Free energy of a sixteen-vertex model on the square lattice

Each edge of the infinite square lattice is empty (0) or carries a bond (1). A vertex has Boltzmann weight 3 with no bond; 1 with two bonds in line, two bonds at a right angle, three bonds or four bonds; and is otherwise forbidden. Bound κ = lim Z^(1/N), where Z sums these weights on a rectangle of N vertices, with the outgoing edges free. The free energy per vertex is −kT ln κ.

Bounds are rounded outwards (lower ones down, upper ones up), and the gaps between them come from the printed numbers.

Let λₙ and μₙ be the growth factors of Z per row on an open strip and on a cylinder, with rows of n vertices. Building Z column by column instead uses a matrix S that is symmetric, because the weights are mirror symmetric. Rayleigh's principle for S, with half of a strip as trial vector, gives κ^(n−m) ≥ λₙ/λₘ for even m < n, and tr Sⁿ gives κⁿ ≤ μₙ for even n (Calkin–Wilf).

Each growth factor is the top eigenvalue of a transfer matrix T, in which a row stands for the n edges that lead to the next. Rows equivalent under spatial symmetry form one class. Entry (i, j) sums the weights of all rows of class j that can follow one of class i. Rows that are forbidden, or that nothing can follow, are left out.

With no vertices a row is one free edge, so λ₀ = 2.
Strip of 1, on 0, 1: T = [4 3; 3 4], so λ₁ = 7.
Strip of 2, on 00, 01, 11: T = [10 10 5; 5 13 6; 5 12 8] has the characteristic factor x³ − 31x² + 167x − 195, so λ₂ ≈ 24.511.
Cylinder of 2, joined both ways round, on 00, 01, 11: T = [10 2 3; 1 7 3; 3 6 4], so μ₂ = 13.
Strip of 3, on 000, 001, 010, 011, 101, 111: T = [28 22 7 18 7 8; 11 27 9 18 10 10; 7 18 16 24 8 9; 9 18 12 25 10 12; 7 20 8 20 16 12; 8 20 9 24 12 16] maps (2, 2, 2, 2, 2, 2) to (180, 170, 164, 172, 166, 178), so 164/2 ≤ λ₃ ≤ 180/2. Numerically, λ₃ ≈ 85.837.
Cylinder of 3, on 000, 001, 011, 111: T = [28 3 15 4; 1 20 14 5; 5 14 18 6; 4 15 18 8] maps (35, 22, 25, 26) to (1525, 955, 1089, 1128), so 1128/26 ≤ μ₃ ≤ 1525/35. Numerically, μ₃ ≈ 43.498.
Strip of 4, on 0000, 0001, 0010, 0011, 0101, 0110, 0111, 1001, 1011, 1111: T = [82 58 26 42 22 17 28 13 24 13; 29 69 32 34 26 14 31 22 32 16; 13 32 57 44 34 20 35 12 28 15; 21 34 44 53 33 15 35 14 36 20; 11 26 34 33 45 20 39 18 40 18; 17 28 40 30 40 32 48 13 30 18; 14 31 35 35 39 24 50 16 38 24; 13 44 24 28 36 13 32 40 40 20; 12 32 28 36 40 15 38 20 52 24; 13 32 30 40 36 18 48 20 48 32] maps (58, 53, 50, 53, 49, 51, 53, 50, 51, 55) to (17374, 15984, 15026, 15902, 14687, 15366, 15903, 15033, 15411, 16504), so 17374/58 ≤ λ₄ ≤ 15411/51. Numerically, λ₄ ≈ 300.60.
Cylinder of 4, on 0000, 0001, 0011, 0101, 0111, 1111: T = [82 4 44 14 24 7; 1 57 34 13 32 8; 11 34 41 18 36 10; 7 26 36 23 40 9; 6 32 36 20 45 12; 7 32 40 18 48 16] maps (20, 14, 15, 14, 15, 16) to (3024, 2118, 2263, 2110, 2255, 2416), so 2255/15 ≤ μ₄ ≤ 2118/14. Numerically, μ₄ ≈ 150.86.

Each eigenvalue lies between a Rayleigh quotient and the largest ratio (Tv)ᵢ/vᵢ of a positive vector (Collatz–Wielandt), and what follows uses those enclosures unrounded, or the exact values. The table skips some odd n, takes the best m, and gives the least gap so far in ln κ over the estimated entropy, Δ ≈ 1.01 per vertex.
n | m | κ ≥ | κ ≤ | gap/Δ | time
1 | 0 | 3.5000 | – | – | <0.01 s
2 | 0 | 3.5008 | 3.6056 | 2.9% | <0.01 s
3 | 2 | 3.5019 | – | 2.9% | <0.01 s
4 | 2 | 3.5019 | 3.5047 | 0.079% | <0.01 s
5 | 4 | 3.5020 | – | 0.076% | <0.01 s
6 | 4 | 3.50200 | 3.50214 | 0.0040% | <0.01 s
8 | 6 | 3.5020100 | 3.5020181 | 0.00023% | <0.01 s
10 | 8 | 3.50201060 | 3.50201118 | 1.6×10⁻⁵% | <0.01 s
12 | 10 | 3.502010662 | 3.502010707 | 1.3×10⁻⁶% | 0.04 s
14 | 12 | 3.5020106683 | 3.5020106720 | 1.0×10⁻⁷% | 0.1 s

Altogether 1.2533372802 ≤ ln κ ≤ 1.2533372813. With all weights raised to the powers 1 ∓ 0.0001, μ₁₄ gives κ ≤ 3.5019255057 and κ ≤ 3.5020958648. As ln κ is convex in that power, chords to κ ≥ 3.5020106683 bound its slope, the mean log weight per vertex: 0.243184 ≤ ⟨ln w⟩ ≤ 0.243276. So the entropy has 1.010061 ≤ ln κ − ⟨ln w⟩ ≤ 1.010154.